Casimir inequalities for the spin-(½, 1, 1, ½) Heisenberg chain of linked tetrahedra

Each cell n ∈ ℤ has spins aₙ, bₙ, cₙ and dₙ of lengths ½, 1, 1 and ½ (ħ = 1), and

H = Σₙ [aₙ·bₙ + aₙ·cₙ + aₙ·dₙ + bₙ·cₙ + bₙ·dₙ + cₙ·dₙ + 2 dₙ·aₙ₊₁].

Bound the ground-state energy per cell, e, in exact rationals by adding angular momenta.

Bounds and percentage ranges are rounded outwards (lower ends down, upper ends up), but a fraction's decimal after ≈ is rounded to the nearest. The gap and percentages come from the printed bounds.

Averaged over n, let x = ⟨aₙ·bₙ + aₙ·cₙ + bₙ·dₙ + cₙ·dₙ⟩/4, y = ⟨aₙ·dₙ⟩, z = ⟨bₙ·cₙ⟩ and u = ⟨dₙ·aₙ₊₁⟩, so that e = 4x + y + z + 2u. A block here is two groups of spins, with one coupling inside each and one between them. The pairs in a group of total length A add up to [A(A + 1) − Σs(s + 1)]/2, and groups of lengths A ≥ B have a scalar product in [−B(A + 1), AB]. A block's lowest level, averaged over its images under the lattice's symmetries, is a linear inequality on the means, and a linear program combines these.

Single bonds give x ≥ −1, y ≥ −3/4, z ≥ −2 and u ≥ −3/4, so e ≥ −4 − 3/4 − 2 − 3/2 = −33/4 = −8.25.

Blocks of three spins:
- With a₁ + d₁ of length 0 or 1, b₁·(a₁ + d₁) + 2 a₁·d₁ is at least 0 − 3/2 = −3/2 or −2 + 1/2 = −3/2, so x + y ≥ −3/4 (the last optimum had −7/4).
- (a₁ + b₁ + c₁)² ≥ 3/4 (spin ½ or more) puts its three pairs' sum at or above (3/4 − 3/4 − 2×2)/2, so 2x + z ≥ −2 (was −4).
- d₁·(c₁ + a₂) ≥ −½×(3/2 + 1), so x + u ≥ −5/4 (was −7/4).
Then e = (x + y) + (2x + z) + (x + u) + u ≥ −3/4 − 2 − 5/4 − 3/4 = −19/4 = −4.75. An optimal point is x = −1/2, y = −1/4, z = −1, u = −3/4.

Blocks of four spins:
- With a₁ + c₁ + d₁ of length 0, 1 or 2, b₁·(a₁ + c₁ + d₁) + 2 (a₁·c₁ + a₁·d₁ + c₁·d₁) is at least 0 − 7/2 = −7/2, −2 − 3/2 = −7/2 or −3 + 5/2 = −1/2, so 6x + 2y + z ≥ −7/2 (was −9/2).
Then e = (1/2)(6x + 2y + z) + (1/2)(2x + z) + 2u ≥ −7/4 − 1 − 3/2 = −17/4 = −4.25. An optimal point is x = −1/4, y = −1/4, z = −3/2, u = −3/4. Such blocks of five or six gain nothing in x, y, z and u alone.

Bring in the uncoupled p = ⟨bₙ·aₙ₊₁ + cₙ·aₙ₊₁ + dₙ·bₙ₊₁ + dₙ·cₙ₊₁⟩/4, which must cancel in the end:
- With b₁ + c₁ + d₁ of length ½, 3/2 or 5/2, 3 a₁·(b₁ + c₁ + d₁) + b₁·c₁ + b₁·d₁ + c₁·d₁ is at least −9/4 − 2 = −17/4, −15/4 − 1/2 = −17/4 or −21/4 + 2 = −13/4, so 8x + 3y + z ≥ −17/4.
- With b₁ + c₁ + d₁ of length ½, 3/2 or 5/2, (a₁ + a₂)·(b₁ + c₁ + d₁) + b₁·c₁ + b₁·d₁ + c₁·d₁ is at least −1 − 2 = −3, −5/2 − 1/2 = −3 or −7/2 + 2 = −3/2, so 4x + y + z + u + 2p ≥ −3.
- With b₁ + c₁ + a₂ of length ½, 3/2 or 5/2, 3 d₁·(b₁ + c₁ + a₂) + b₁·c₁ + b₁·a₂ + c₁·a₂ is at least −9/4 − 2 = −17/4, −15/4 − 1/2 = −17/4 or −21/4 + 2 = −13/4, so 6x + z + 3u + 2p ≥ −17/4.
- d₁·(a₁ + a₂) ≥ −½×(1 + 1), so y + u ≥ −1.
- With b₁ + c₁ of length 0, 1 or 2, −2 a₂·(b₁ + c₁) + b₁·c₁ is at least 0 − 2 = −2, −1 − 1 = −2 or −2 + 1 = −1, so z − 4p ≥ −2.
Then e = (1/11)(8x + 3y + z) + (2/11)(4x + y + z + u + 2p) + (14/33)(6x + z + 3u + 2p) + (6/11)(y + u) + (10/33)(z − 4p) ≥ −17/44 − 6/11 − 119/66 − 6/11 − 20/33 = −171/44 ≈ −3.8864. An optimal point is x = −9/44, y = −17/44, z = −16/11, u = −27/44, p = 3/22.

Bring in the uncoupled q = ⟨aₙ·aₙ₊₁ + dₙ·dₙ₊₁⟩/2, which must cancel in the end:
- With a₁ + b₁ + c₁ + a₂ of length 0, 1, 2 or 3, 4 d₁·(a₁ + b₁ + c₁ + a₂) + a₁·b₁ + a₁·c₁ + a₁·a₂ + b₁·c₁ + b₁·a₂ + c₁·a₂ is at least 0 − 11/4 = −11/4, −4 − 7/4 = −23/4, −6 + 1/4 = −23/4 or −8 + 13/4 = −19/4, so 10x + 4y + z + 4u + 2p + q ≥ −23/4.
- With a₁ + b₁ + c₁ of length ½, 3/2 or 5/2, −3 a₂·(a₁ + b₁ + c₁) + a₁·b₁ + a₁·c₁ + b₁·c₁ is at least −3/4 − 2 = −11/4, −9/4 − 1/2 = −11/4 or −15/4 + 2 = −7/4, so 2x + z − 6p − 3q ≥ −11/4.
Then e = (1/8)(10x + 4y + z + 4u + 2p + q) + (1/3)(2x + z) + (1/3)(6x + z + 3u + 2p) + (1/24)(2x + z − 6p − 3q) + (1/2)(y + u) + (1/6)(z − 4p) ≥ −23/32 − 2/3 − 17/12 − 11/96 − 1/2 − 1/3 = −15/4 = −3.75. An optimal point is x = 0, y = −1/4, z = −2, u = −3/4, p = 0, q = 1/4.

All two-group blocks of up to six among seven consecutive spins (ordered a₁, b₁, c₁, d₁, a₂, …), with 11 unknowns, stay at −15/4. The uncoupled p and q were picked with hindsight, by trying subsets of the means in this program's certificate.

From above, take products of blocks in which two groups at full length are coupled to their least total spin. The projection theorem gives the moments, and a bond between blocks has their product. Periods of 1 and 2 cells were searched.
- Single spins, repeated every cell: point a₁, c₁ up and b₁, d₁ down. Then x = (−2×1/2 + 2×1/2)/4 = 0, y = −1/4, z = −1 and u = −1/4, so e ≤ −7/4 = −1.75.
- Pairs, repeated every cell: couple b₁ with c₁ to a singlet, so that ⟨b₁·c₁⟩ = −2; couple d₁ with a₂ to a singlet, so that ⟨d₁·a₂⟩ = −3/4. Then x = 0, y = 0, z = −2 and u = −3/4, so e ≤ −7/2 = −3.5.
- Up to four spins: nothing lower was found.

Numerically, locally translation-invariant density matrices on 9 spins certify e ≥ −3.565 (0.8 s for the best cluster tried), and a matrix-product state of bond dimension 32 certifies e ≤ −3.553 (0.8 s). The gap between the rational bounds −15/4 and −7/2 is 0.250, about 7.0% of |e| ≈ 3.553. By the numerical bounds, the rational lower bound's own error is 74 to 79% of that gap.

The matrix-product state has x = 0.000, y = −0.116, z = −2.000, u = −0.719, p = 0.000 and q = 0.097 (uncertified). Its excess over −15/4 is the sum of each inequality's slack times its multiplier:

inequality | slack | multiplier | product
10x + 4y + z + 4u + 2p + q ≥ −23/4 | 0.507 | 1/8 | 0.063
2x + z ≥ −2 | 0.000 | 1/3 | 0.000
6x + z + 3u + 2p ≥ −17/4 | 0.093 | 1/3 | 0.031
2x + z − 6p − 3q ≥ −11/4 | 0.459 | 1/24 | 0.019
y + u ≥ −1 | 0.165 | 1/2 | 0.083
z − 4p ≥ −2 | 0.000 | 1/6 | 0.000

These products, from the rounded means, add up to 0.196.